Heat-bath dynamics of the paths of a 4-state Markov chain

A doubly infinite sequence of the letters a, b, c, d is a stationary Markov chain, whose transition matrix is [[1,0,3,0], [3,0,0,1], [2,0,1,1], [1,1,2,0]]/4. At rate 1 each site is redrawn given all the others. Bound the generator's gap Δ in equilibrium.

All bounds are rounded outwards (lower ones down, upper ones up). The percentage width comes from the printed bounds, as does the percentage after “at least”, which is rounded down.

Minus the generator is H = Σhᵢ, with projectors hᵢ = 1 − (conditional average over site i). In each context, with a dot for that site, the odds of a:b:c:d are
1:0:6:0 in a·a
1:0:1:0 in a·c
3:0:0:1 in b·a
9:0:0:2 in b·c
2:0:2:1 in c·a
6:0:1:2 in c·c
1:3:4:0 in d·a
3:0:2:0 in d·c
0:1:2:0 in d·d
Elsewhere its value is forced.
The moves connect all fillings of 4 or more sites, so only constants are invariant.

H² is H plus anticommutators, and only nearby ones can be negative. They obey {hᵢ,hⱼ} ≥ −c(hᵢ + hⱼ), with c the largest canonical correlation below 1 between the two sites, given the rest. The leading cases, one for each nonzero value:
context | joint weights | c²
a··a | [[1,0,6,0], [0,0,0,0], [6,0,6,3], [0,0,0,0]] | 47/245
a··c | [[1,0,1,0], [0,0,0,0], [6,0,1,2], [0,0,0,0]] | 43/252
b··a | [[3,0,18,0], [0,0,0,0], [0,0,0,0], [1,3,4,0]] | 0.306
b··c | [[9,0,9,0], [0,0,0,0], [0,0,0,0], [3,0,2,0]] | 9²/(18·5·12·11) = 3/440
b··d | [[0,0,9,0], [0,0,0,0], [0,0,0,0], [0,1,2,0]] | 9²/(9·3·1·11) = 3/11
c··a | [[2,0,12,0], [0,0,0,0], [2,0,2,1], [1,3,4,0]] | 6300x² − 3428x + 449 = 0, x = 0.324
c··c | [[6,0,6,0], [0,0,0,0], [6,0,1,2], [3,0,2,0]] | 2025x² − 493x + 2 = 0, x = 0.239
c··d | [[0,0,6,0], [0,0,0,0], [0,0,1,0], [0,1,2,0]] | 7/27
d··a | [[1,0,6,0], [3,0,0,1], [4,0,4,2], [0,0,0,0]] | 16800x² − 6553x + 64 = 0, x = 0.380
d··c | [[3,0,3,0], [9,0,0,2], [12,0,2,4], [0,0,0,0]] | 23760x² − 6079x + 64 = 0, x = 0.245
So c ≤ 0.617: H² ≥ (1 − 2c)H has coefficient −0.234 and fails.

The transfer matrix on a, b, c, d is [[1,0,3,0], [3,0,0,1], [2,0,1,1], [1,1,2,0]]/4. From (x − 1)(64x³ + 32x² + 1) = 0 its top eigenvalue is 1, with left vector (37, 3, 45, 12) and right (1, 1, 1, 1). So P(aa) = 37/388, P(ac) = 111/388, P(ba) = 9/388, P(bd) = 3/388, P(ca) = 45/194, P(cc) = 45/388, P(cd) = 45/388, P(da) = 3/97, P(db) = 3/97, P(dc) = 6/97.

Upper bounds. A test function Σₓe^(ikx)uₓ gives Δ ≤ f/S, its Dirichlet form over its variance, per site. Below, [w] is 1 where the string w occurs and 0 elsewhere. For u = [c] − [d] at k = π, f sums probability × rate × |change|² over one direction of each move that contributes: a(c→a)a 111/776 × 1/7 × 1; a(c→a)c 111/1552 × 1/2 × 1; b(d→a)a 3/1552 × 3/4 × 1; b(d→a)c 3/776 × 9/11 × 1; c(c→a)a 45/776 × 2/5 × 1; c(c→a)c 45/1552 × 2/3 × 1; c(d→a)a 45/1552 × 2/5 × 1; c(d→a)c 45/776 × 2/3 × 1; c(d→c)a 45/1552 × 2/5 × 4; c(d→c)c 45/776 × 1/9 × 4; d(c→a)a 3/97 × 1/8 × 1; d(c→a)c 3/194 × 3/5 × 1; d(c→b)a 3/97 × 3/8 × 1; d(c→b)d 3/194 × 1/3 × 1. S is the Fourier sum of the covariances at all distances, and both come from unrounded values. The best few distinct bounds from each length of string, with k the best multiple of π/2 or π/3 for each u:
u | mean | covariance at distance 0, 1, … | k | S | f | Δ ≤
[c] | 45/97 | 2340/9409, −0.0992, 0.0457 | π | 1980/3007 | 0.1467 | 0.223
[a] − [c] | −8/97 | 7890/9409, −0.314, 0.133 | π | 6282/3007 | 0.540 | 0.259
[b] − [d] | −9/97 | 1374/9409, −0.0473, 0.0165 | π | 966/3007 | 0.0926 | 0.289
[c] − [d] | 33/97 | 4440/9409, −1671/9409, 948/9409 | π | 3864/3007 | 0.2557 | 0.199
[ac] | 111/388 | 0.204, −0.0818, 0.0254 | π | 0.487 | 0.234 | 0.481
[cd] | 45/388 | 0.103, −0.0135, 0.00105 | π | 0.1506 | 57/776 | 0.488
Optimizing u on 2, 3, 4, 5 sites (6, 15, 38, 97 parameters, 0.08 s) gives Δ ≤ 0.1365, 0.1316, 0.1310, 0.1309 at k = π.

Lower bounds. Let εₘ be the least nonzero level of m consecutive terms with the worst fixed boundary. Terms more than 1 apart commute, so their products are ≥ 0, and ‖h‖ ≤ 1. Squaring the block and adding its translates, as Knabe did, then gives Δ ≥ (mεₘ − 1)/(m − 1). Gosset and Mozgunov's weights j(m + 1 − j) on the terms give (28/27)(ε₆ − 3/28) at m = 6. A semidefinite program also finds a γ for which H² − γH splits into positive m-term pieces and positive distant products, so Δ ≥ γ.
m | largest matrix | εₘ ≥ | that boundary | Knabe | Gosset–Mozgunov | unknowns in the program | γ | seconds
2 | 8 | 0.3835 | d…a | none | none | 15 | fails (≈ −0.030) | 0.04
3 | 20 | 0.2701 | c…a | none | none | 139 | 0.104 | 0.1
4 | 51 | 0.2105 | d…a | none | 1/80 | 1006 | 0.1213 | 0.9
5 | 129 | 0.2026 | c…a | 0.00325 | 0.0653 | 6772 | 0.1281 | 66
6 | 328 | 0.1818 | d…a | 0.0181 | 0.0774 | – | not run | 0.4

So 0.1281 ≤ Δ ≤ 0.1309, a width of 2.1% of the upper bound. The level ε₆ exceeds Δ by at least 38%.